From DQG towards DQG+T1+T2, one inequality at a time: HAsS with As–S at 3.5 Å, (10e, 8o)

The model geometry is Cs, with these bond lengths in Å: As–S 2.04; As–H 1.55. Angle: H–As–S 101°. From there As–S is set to 3.5 Å, the pieces moving rigidly. H is the Coulomb Hamiltonian of 10 electrons in the 8 natural orbitals of a ¹A′ CASSCF/cc-pVDZ solution, with 20 inner orbitals (15 a′, 5 a″) kept full. This finite model is defined by its integrals in double precision, and its lower bounds say nothing about the continuum.

Orbitals (Cs labels; main atomic weights):
1 (a′): S 3s
2 (a′): As 4s
3 (a′): σ(As–H); As 4p 52%, H 1s 47%
4 (a′): σ(As–S); S 3p 53%, As 4p 46%
5 (a″): π(As–S); S 3p 51%, As 4p 49%
6 (a″): π*(As–S); As 4p 51%, S 3p 49%
7 (a′): σ*(As–S); As 4p 53%, S 3p 46%
8 (a′): σ*(As–H); H 1s 46%, As 4p 44%

The determinant Φ with occupations |22222000⟩ lies at −2632.0036 hartree. E is H's lowest singlet eigenvalue, in millihartree (mEh) from there, and −E will be called the correlation energy. Starting from the DQG lower bound, how much does each short violated inequality of type T1 or T2 buy?

Energy bounds are rounded outwards (lower ones down, upper ones up). The gaps and percentages that follow come from the printed numbers.

⟨H⟩ is linear in the one- and two-electron density matrices (the moments), so its minimum under conditions that every state obeys is a lower bound, here certified in interval arithmetic. The minimizing moments are called the optimum. With annihilators a, occupations n = a†a and their total N, ⟨B†B⟩ ≥ 0 for any linear combination B of monomials aa (D), a†a† (Q) or a†a (G). For aaa (T1) or a†aa (T2), the three-electron terms cancel in ⟨B†B + BB†⟩ ≥ 0. The moments are spin-invariant, and obey the sum rules ⟨X(N − 10)⟩ = ⟨XS_z⟩ = 0 for X = 1 or a†a.

Full CI (616 ¹A′ functions) gives a state Ψ with the leading weights |22222000⟩ 0.356, |22220200⟩ 0.256, |22211110⟩ 0.167, |22202020⟩ 0.107, |22200220⟩ 0.092, |22022002⟩ 0.0056 and occupations 2.000, 1.995, 1.966, 1.421, 1.118, 0.882, 0.580, 0.038. With such a weight, Φ may lie well above the Hartree–Fock determinant, which would make relative gaps look smaller. Ψ proves E ≤ −245.844 and is numerically exact, so a lower bound's gap to that is its own slack. DQG gives E ≥ −253.78, a gap of 3.2% of the correlation energy, and DQG+T1+T2 gives E ≥ −246.288 (0.18%, in 3.9 s). Each step below finds a few monomials that expose a violation in the last optimum, imposes the condition on all their combinations (a small block of its matrix), and minimizes again. Progress is given as a share of the way from DQG to DQG+T1+T2. Moments are uncertified, and those of the DQG optimum include the occupations 1.999, 1.984, 1.961, 1.470, 1.154, 0.862, 0.533, 0.039.

Step 1. The optimum violates T2 on orbitals 4 [σ(As–S)], 5 [π(As–S)], 6 [π*(As–S)] and 7 [σ*(As–S)]. Take B₁ = a†₆↓a₇↓a₇↑ and B₂ = a†₅↑a₇↑a₄↑ (braces are anticommutators).
rounded mean of | Ψ | DQG
{B₁†, B₁} = (1−n₆↓)n₇↑n₇↓ + n₆↓(1−n₇↑)(1−n₇↓) = n₆↓ − n₆↓n₇↑ − n₆↓n₇↓ + n₇↑n₇↓ | 0.371 | 0.446
{B₂†, B₂} = n₄↑(1−n₅↑)n₇↑ + (1−n₄↑)n₅↑(1−n₇↑) | 0.114 | 0.032
{B₁†, B₂} = −[n₇↑ + (1−n₇↑)]a†₅↑a†₇↓a₆↓a₄↑ = −a†₅↑a†₇↓a₆↓a₄↑ | −0.200 | −0.163
In the last column the cross term's size exceeds the Cauchy–Schwarz limit √(0.446×0.032) = 0.119. For B = B₁ + 2B₂, ⟨B†B + BB†⟩ = 0.446 + 4×0.032 − 4×0.163 = −0.078, against 0.027 in Ψ. Then E ≥ −253.54, up by 0.24, and 3.2% of the way.

Step 2. The optimum violates T1 on orbitals 4 [σ(As–S)], 5 [π(As–S)], 6 [π*(As–S)] and 7 [σ*(As–S)]. Take B₁ = a₆↑a₄↓a₄↑ and B₂ = a₇↓a₅↑a₄↑.
rounded mean of | Ψ | after step 1
{B₁†, B₁} = n₄↑n₄↓n₆↑ + (1−n₄↑)(1−n₄↓)(1−n₆↑) = 1 − n₄↑ − n₄↓ − n₆↑ + n₄↑n₄↓ + n₄↑n₆↑ + n₄↓n₆↑ | 0.370 | 0.382
{B₂†, B₂} = n₄↑n₅↑n₇↓ + (1−n₄↑)(1−n₅↑)(1−n₇↓) | 0.023 | −0.001
{B₁†, B₂} = [n₄↑ + (1−n₄↑)]a†₄↓a†₆↑a₇↓a₅↑ = a†₄↓a†₆↑a₇↓a₅↑ | −0.089 | −0.054
The last column's −0.001 for B₂ is already impossible, and the cross term makes it worse. For B = B₁ + 5B₂, ⟨B†B + BB†⟩ = 0.382 − 25×0.001 − 10×0.054 = −0.183, against 0.055 in Ψ. Then E ≥ −253.48, up by 0.06, and 4.0% of the way.

Step 3. The optimum violates T1 on orbitals 4 [σ(As–S)], 5 [π(As–S)] and 6 [π*(As–S)]. Take B₁ = a₅↓a₅↑a₄↑, B₂ = a₆↓a₆↑a₄↑ and B₃ = a₆↓a₅↑a₄↑.
rounded mean of | Ψ | after step 2
{B₁†, B₁} = n₄↑n₅↑n₅↓ + (1−n₄↑)(1−n₅↑)(1−n₅↓) = 1 − n₄↑ − n₅↑ − n₅↓ + n₄↑n₅↑ + n₄↑n₅↓ + n₅↑n₅↓ | 0.457 | 0.513
{B₂†, B₂} = n₄↑n₆↑n₆↓ + (1−n₄↑)(1−n₆↑)(1−n₆↓) | 0.370 | 0.371
{B₃†, B₃} = n₄↑n₅↑n₆↓ + (1−n₄↑)(1−n₅↑)(1−n₆↓) | 0.023 | 0.001
{B₁†, B₂} = [n₄↑ + (1−n₄↑)]a†₅↑a†₅↓a₆↓a₆↑ = a†₅↑a†₅↓a₆↓a₆↑ | −0.409 | −0.430
{B₁†, B₃} = [n₄↑n₅↑ − (1−n₄↑)(1−n₅↑)]a†₅↓a₆↓ = −(1 − n₄↑ − n₅↑)a†₅↓a₆↓ | 0.000 | 0.005
{B₂†, B₃} = [n₄↑n₆↓ − (1−n₄↑)(1−n₆↓)]a†₆↑a₅↑ = −(1 − n₄↑ − n₆↓)a†₆↑a₅↑ | 0.000 | −0.031
For B = B₁ + B₂ + 2B₃, the last column gives ⟨B†B + BB†⟩ = 0.513 + 0.371 + 4×0.001 − 2×0.430 + 4×0.005 − 4×0.031 = −0.076, against 0.101 in Ψ. Then E ≥ −253.24, up by 0.24, and 7.2% of the way.

Step 4. The optimum violates T1 on orbitals 4 [σ(As–S)], 5 [π(As–S)], 6 [π*(As–S)] and 7 [σ*(As–S)]. Take B₁ = a₇↓a₇↑a₅↑ and B₂ = a₇↑a₆↓a₄↑.
rounded mean of | Ψ | after step 3
{B₁†, B₁} = n₅↑n₇↑n₇↓ + (1−n₅↑)(1−n₇↑)(1−n₇↓) = 1 − n₅↑ − n₇↑ − n₇↓ + n₅↑n₇↑ + n₅↑n₇↓ + n₇↑n₇↓ | 0.371 | 0.401
{B₂†, B₂} = n₄↑n₆↓n₇↑ + (1−n₄↑)(1−n₆↓)(1−n₇↑) | 0.114 | 0.070
{B₁†, B₂} = −[n₇↑ + (1−n₇↑)]a†₅↑a†₇↓a₆↓a₄↑ = −a†₅↑a†₇↓a₆↓a₄↑ | −0.200 | −0.177
In the last column the cross term's size exceeds the Cauchy–Schwarz limit √(0.401×0.070) = 0.168. For B = B₁ + 2B₂, ⟨B†B + BB†⟩ = 0.401 + 4×0.070 − 4×0.177 = −0.027, against 0.027 in Ψ. Then E ≥ −253.17, up by 0.07, and 8.1% of the way.

Step 5. The optimum violates T2 on orbitals 3 [σ(As–H)], 6 [π*(As–S)] and 8 [σ*(As–H)]. For B = a†₆↓a₈↓a₃↑, {B†, B} = n₃↑(1−n₆↓)n₈↓ + (1−n₃↑)n₆↓(1−n₈↓) = n₆↓ − n₃↑n₆↓ + n₃↑n₈↓ − n₆↓n₈↓ has the mean 0.002 in Ψ, but −0.004 in that optimum. Then E ≥ −253.15, up by 0.02, and 8.4% of the way.

Step 6. The optimum violates T2 on orbitals 4 [σ(As–S)], 5 [π(As–S)], 6 [π*(As–S)] and 7 [σ*(As–S)]. Take B₁ = a†₅↓a₇↑a₆↑, B₂ = a†₆↓a₆↑a₄↑ and B₃ = a†₆↓a₇↑a₆↑.
rounded mean of | Ψ | after step 5
{B₁†, B₁} = (1−n₅↓)n₆↑n₇↑ + n₅↓(1−n₆↑)(1−n₇↑) = n₅↓ − n₅↓n₆↑ − n₅↓n₇↑ + n₆↑n₇↑ | 0.458 | 0.493
{B₂†, B₂} = n₄↑n₆↑(1−n₆↓) + (1−n₄↑)(1−n₆↑)n₆↓ | 0.036 | 0.041
{B₃†, B₃} = n₆↑(1−n₆↓)n₇↑ + (1−n₆↑)n₆↓(1−n₇↑) | 0.024 | 0.007
{B₁†, B₂} = −[n₆↑ + (1−n₆↑)]a†₆↓a†₇↑a₅↓a₄↑ = −a†₆↓a†₇↑a₅↓a₄↑ | 0.120 | 0.134
{B₁†, B₃} = −[n₆↑n₇↑ − (1−n₆↑)(1−n₇↑)]a†₆↓a₅↓ = (1 − n₆↑ − n₇↑)a†₆↓a₅↓ | 0.000 | 0.012
{B₂†, B₃} = −[n₆↑(1−n₆↓) − (1−n₆↑)n₆↓]a†₄↑a₇↑ = −(n₆↑ − n₆↓)a†₄↑a₇↑ | 0.000 | 0.019
For B = B₁ − 3B₂ + 3B₃, the last column gives ⟨B†B + BB†⟩ = 0.493 + 9×0.041 + 9×0.007 − 6×0.134 + 6×0.012 − 18×0.019 = −0.149, against 0.278 in Ψ. Then E ≥ −253.11, up by 0.04, and 8.9% of the way.

Step 7. The optimum violates T1 on orbitals 4 [σ(As–S)], 5 [π(As–S)], 6 [π*(As–S)] and 7 [σ*(As–S)]. Take B₁ = a₅↑a₄↓a₄↑, B₂ = a₇↓a₆↑a₄↑ and B₃ = a₇↓a₅↑a₄↑.
rounded mean of | Ψ | after step 6
{B₁†, B₁} = n₄↑n₄↓n₅↑ + (1−n₄↑)(1−n₄↓)(1−n₅↑) = 1 − n₄↑ − n₄↓ − n₅↑ + n₄↑n₄↓ + n₄↑n₅↑ + n₄↓n₅↑ | 0.4569 | 0.4977
{B₂†, B₂} = n₄↑n₆↑n₇↓ + (1−n₄↑)(1−n₆↑)(1−n₇↓) | 0.0355 | 0.0410
{B₃†, B₃} = n₄↑n₅↑n₇↓ + (1−n₄↑)(1−n₅↑)(1−n₇↓) | 0.0232 | 0.0093
{B₁†, B₂} = [n₄↑ + (1−n₄↑)]a†₄↓a†₅↑a₇↓a₆↑ = a†₄↓a†₅↑a₇↓a₆↑ | −0.1201 | −0.1322
{B₁†, B₃} = −[n₄↑n₅↑ − (1−n₄↑)(1−n₅↑)]a†₄↓a₇↓ = (1 − n₄↑ − n₅↑)a†₄↓a₇↓ | −0.0004 | 0.0052
{B₂†, B₃} = [n₄↑n₇↓ − (1−n₄↑)(1−n₇↓)]a†₆↑a₅↑ = −(1 − n₄↑ − n₇↓)a†₆↑a₅↑ | 0.0000 | −0.0145
For B = B₁ + 3B₂ + 3B₃, the last column gives ⟨B†B + BB†⟩ = 0.4977 + 9×0.0410 + 9×0.0093 − 6×0.1322 + 6×0.0052 − 18×0.0145 = −0.0726, against 0.2622 in Ψ. Then E ≥ −253.08, up by 0.03, and 9.3% of the way.

Step 8. The optimum violates T1 on orbitals 2 [As 4s], 3 [σ(As–H)] and 8 [σ*(As–H)]. For B = a₈↑a₃↑a₂↓, {B†, B} = n₂↓n₃↑n₈↑ + (1−n₂↓)(1−n₃↑)(1−n₈↑) = 1 − n₂↓ − n₃↑ − n₈↑ + n₂↓n₃↑ + n₂↓n₈↑ + n₃↑n₈↑ has the mean 0.001 in Ψ, but −0.002 in that optimum. Then E ≥ −252.59, up by 0.49, and 16% of the way.

Some later steps, taken in the same way:
step | type | the block's lowest eigenvalue | E ≥ | of the way | gap over −E
10 | T2 | −0.0029 | −252.56 | 16% | 2.7%
15 | T2 | −0.0072 | −252.33 | 19% | 2.6%
20 | T1 | −0.0019 | −251.78 | 27% | 2.4%
30 | T2 | −0.0022 | −251.53 | 30% | 2.3%
40 | T2 | −0.0017 | −251.40 | 32% | 2.3%

At step 10, withdrawing the block of step 1, 2, 3, 4, 5, 6, 7 or 8 would cost 0.09, 0.16, 0.33, 0.03, 0.02, 0.03, 0.04 or 0.50 mEh. After step 40, the whole matrices still have an eigenvalue of −0.010 in T1 and −0.018 in T2.